Testing whether energies add for a linear rotor in an axial field

(a) A linear rotor has H = L² + V with V = −6 cos θ + cos²θ, in units of its rotational constant. E₀ is its lowest energy. The ground state has no node, so work among functions of θ alone. Here ∇²ψ = ψ″ + ψ′ cot θ, with weight sin θ. With c = cos θ ∈ [−1, 1], V = c² − 6c. Let e₁ and e₂ be the corresponding energies with V replaced by V₁ = −6c and by V₂ = c². Prove or refute the claim E₀ ≥ e₁ + e₂.
(b) As in (a), with V = −6 cos θ + 10 cos²θ (which becomes 10c² − 6c), V₁ = 10c² and V₂ = −6c.
(c) As in (a), with V = −6 cos θ + 16 cos²θ (which becomes 16c² − 6c), V₁ = 16c² and V₂ = −6c.

Bounds are rounded outwards (lower ones down, upper ones up). Percentages and bounds on e₁ + e₂ come from the rounded numbers as printed.

(a) Adding the two Hamiltonians counts the kinetic energy twice, so the claim is not automatic. For real W(θ), integrating ‖ψ′ + Wψ‖² by parts gives H = A†A + U, with A = d/dθ + W and U = V + div W − W², where div W = W′ + W cot θ. As A†A ≥ 0, H ≥ inf U, and a number lies under U if the difference can be written with no negative term.

For V₁. Take ψ = 1 + 7c/3 + 5c²/3, so that ψ′ = (−10c/3 − 7/3) sin θ. Averaging over the normalized measure, ⟨cⁿ⁺²⟩/⟨cⁿ⟩ = (n + 1)/(n + 3) and odd moments vanish, so ⟨c²⟩ = 1/3 and ⟨c⁴⟩ = 1/5. Then
  norm = ⟨25c⁴/9 + 70c³/9 + 79c²/9 + 14c/3 + 1⟩ = 5/9 + 79/27 + 1 = 121/27
  kinetic = ⟨−100c⁴/9 − 140c³/9 + 17c²/3 + 140c/9 + 49/9⟩ = −20/9 + 17/9 + 49/9 = 46/9
  potential = ⟨−50c⁵/3 − 140c⁴/3 − 158c³/3 − 28c² − 6c⟩ = −28/3 − 28/3 = −56/3
and e₁ ≤ (46/9 − 56/3)/(121/27) = −366/121 < −3.02.

For V₂. Take ψ = 1 − c²/6, so that ψ′ = (c/3) sin θ. Averaging over the normalized measure, ⟨cⁿ⁺²⟩/⟨cⁿ⟩ = (n + 1)/(n + 3) and odd moments vanish, so ⟨c²⟩ = 1/3, ⟨c⁴⟩ = 1/5 and ⟨c⁶⟩ = 1/7. Then
  norm = ⟨c⁴/36 − c²/3 + 1⟩ = 1/180 − 1/9 + 1 = 161/180
  kinetic = ⟨−c⁴/9 + c²/9⟩ = −1/45 + 1/27 = 2/135
  potential = ⟨c⁶/36 − c⁴/3 + c²⟩ = 1/252 − 1/15 + 1/3 = 341/1260
and e₂ ≤ (2/135 + 341/1260)/(161/180) = 1079/3381 < 0.32.

For V. With W = (bc + a) sin θ, U = b²c⁴ + 2abc³ + (a² − b² + 3b + 1)c² + (−2ab + 2a − 6)c − a² − b, and inf U is largest near a = 1.66 and b = −0.435. For W = (41/25 − 2c/5) sin θ,
  div W = −6c²/5 + 82c/25 + 2/5 and W² = −4c⁴/25 + 164c³/125 − 1581c²/625 − 164c/125 + 1681/625
  U = 4c⁴/25 − 164c³/125 + 1456c²/625 − 176c/125 − 1431/625
  U + 77/30 = (c − 1/2)²[(1 − c)(124/125 − 4c/25) + 58/625] + (33/625)(c − 1/3)² ≥ 0
so E₀ ≥ −77/30 > −2.57.

So e₁ + e₂ ≤ −2.70 < −2.57 ≤ E₀, and the claim is true here. Numerically (uncertified) e₁ ≈ −3.060, e₂ ≈ 0.319 and E₀ ≈ −2.499, so the sum is off by 9.7% of the zero-point energy (2.50).

(b) For V₁. Take ψ = 1 − 3c²/4, so that ψ′ = (3c/2) sin θ. Averaging over the normalized measure, ⟨cⁿ⁺²⟩/⟨cⁿ⟩ = (n + 1)/(n + 3) and odd moments vanish, so ⟨c²⟩ = 1/3, ⟨c⁴⟩ = 1/5 and ⟨c⁶⟩ = 1/7. Then
  norm = ⟨9c⁴/16 − 3c²/2 + 1⟩ = 9/80 − 1/2 + 1 = 49/80
  kinetic = ⟨−9c⁴/4 + 9c²/4⟩ = −9/20 + 3/4 = 3/10
  potential = ⟨45c⁶/8 − 15c⁴ + 10c²⟩ = 45/56 − 3 + 10/3 = 191/168
and e₁ ≤ (3/10 + 191/168)/(49/80) = 2414/1029 < 2.35.

For V₂. Take ψ = 1 + 4c/3, so that ψ′ = −(4/3) sin θ. Averaging over the normalized measure, ⟨cⁿ⁺²⟩/⟨cⁿ⟩ = (n + 1)/(n + 3) and odd moments vanish, so ⟨c²⟩ = 1/3. Then
  norm = ⟨16c²/9 + 8c/3 + 1⟩ = 16/27 + 1 = 43/27
  kinetic = ⟨−16c²/9 + 16/9⟩ = −16/27 + 16/9 = 32/27
  potential = ⟨−32c³/3 − 16c² − 6c⟩ = −16/3
and e₂ ≤ (32/27 − 16/3)/(43/27) = −112/43 < −2.60.

For V. With W = (bc + a) sin θ, U = b²c⁴ + 2abc³ + (a² − b² + 3b + 10)c² + (−2ab + 2a − 6)c − a² − b, and inf U is largest near a = 1.02 and b = −2.10. For W = (1 − 2c) sin θ,
  div W = −6c² + 2c + 2 and W² = −4c⁴ + 4c³ + 3c² − 4c + 1
  U = 4c⁴ − 4c³ + c² + 1
  U − 1 = 4c⁴ − 4c³ + c² = 4c²(c − 1/2)² ≥ 0
so E₀ ≥ 1.

So e₁ + e₂ ≤ −0.25 < 1.00 ≤ E₀, and the claim is true here. Numerically (uncertified) e₁ ≈ 2.305, e₂ ≈ −3.060 and E₀ ≈ 1.163, so the sum is off by 93% of the zero-point energy (2.06).

(c) For V₁. Take ψ = 1 − c², so that ψ′ = 2c sin θ. Averaging over the normalized measure, ⟨cⁿ⁺²⟩/⟨cⁿ⟩ = (n + 1)/(n + 3) and odd moments vanish, so ⟨c²⟩ = 1/3, ⟨c⁴⟩ = 1/5 and ⟨c⁶⟩ = 1/7. Then
  norm = ⟨c⁴ − 2c² + 1⟩ = 1/5 − 2/3 + 1 = 8/15
  kinetic = ⟨−4c⁴ + 4c²⟩ = −4/5 + 4/3 = 8/15
  potential = ⟨16c⁶ − 32c⁴ + 16c²⟩ = 16/7 − 32/5 + 16/3 = 128/105
and e₁ ≤ (8/15 + 128/105)/(8/15) = 23/7 < 3.29.

For V₂. Take ψ = 1 + 3c/2, so that ψ′ = −(3/2) sin θ. Averaging over the normalized measure, ⟨cⁿ⁺²⟩/⟨cⁿ⟩ = (n + 1)/(n + 3) and odd moments vanish, so ⟨c²⟩ = 1/3. Then
  norm = ⟨9c²/4 + 3c + 1⟩ = 3/4 + 1 = 7/4
  kinetic = ⟨−9c²/4 + 9/4⟩ = −3/4 + 9/4 = 3/2
  potential = ⟨−27c³/2 − 18c² − 6c⟩ = −6
and e₂ ≤ (3/2 − 6)/(7/4) = −18/7 < −2.57.

For V. With W = (bc + a) sin θ, U = b²c⁴ + 2abc³ + (a² − b² + 3b + 16)c² + (−2ab + 2a − 6)c − a² − b, and inf U is largest near a = 0.816 and b = −2.98. For W = (4/5 − 3c) sin θ,
  div W = −9c² + 8c/5 + 3 and W² = −9c⁴ + 24c³/5 + 209c²/25 − 24c/5 + 16/25
  U = 9c⁴ − 24c³/5 − 34c²/25 + 2c/5 + 59/25
  U − 13/6 = 9c⁴ − 24c³/5 − 34c²/25 + 2c/5 + 29/150 = 9(c² − 4c/15 − 1/8)² + (1/4)(c − 2/5)² + 61/4800 ≥ 0
so E₀ ≥ 13/6 > 2.16.

So e₁ + e₂ ≤ 0.72 < 2.16 ≤ E₀, and the claim is true here. Numerically (uncertified) e₁ ≈ 3.172, e₂ ≈ −3.060 and E₀ ≈ 2.479, so the sum is off by 78% of the zero-point energy (3.04).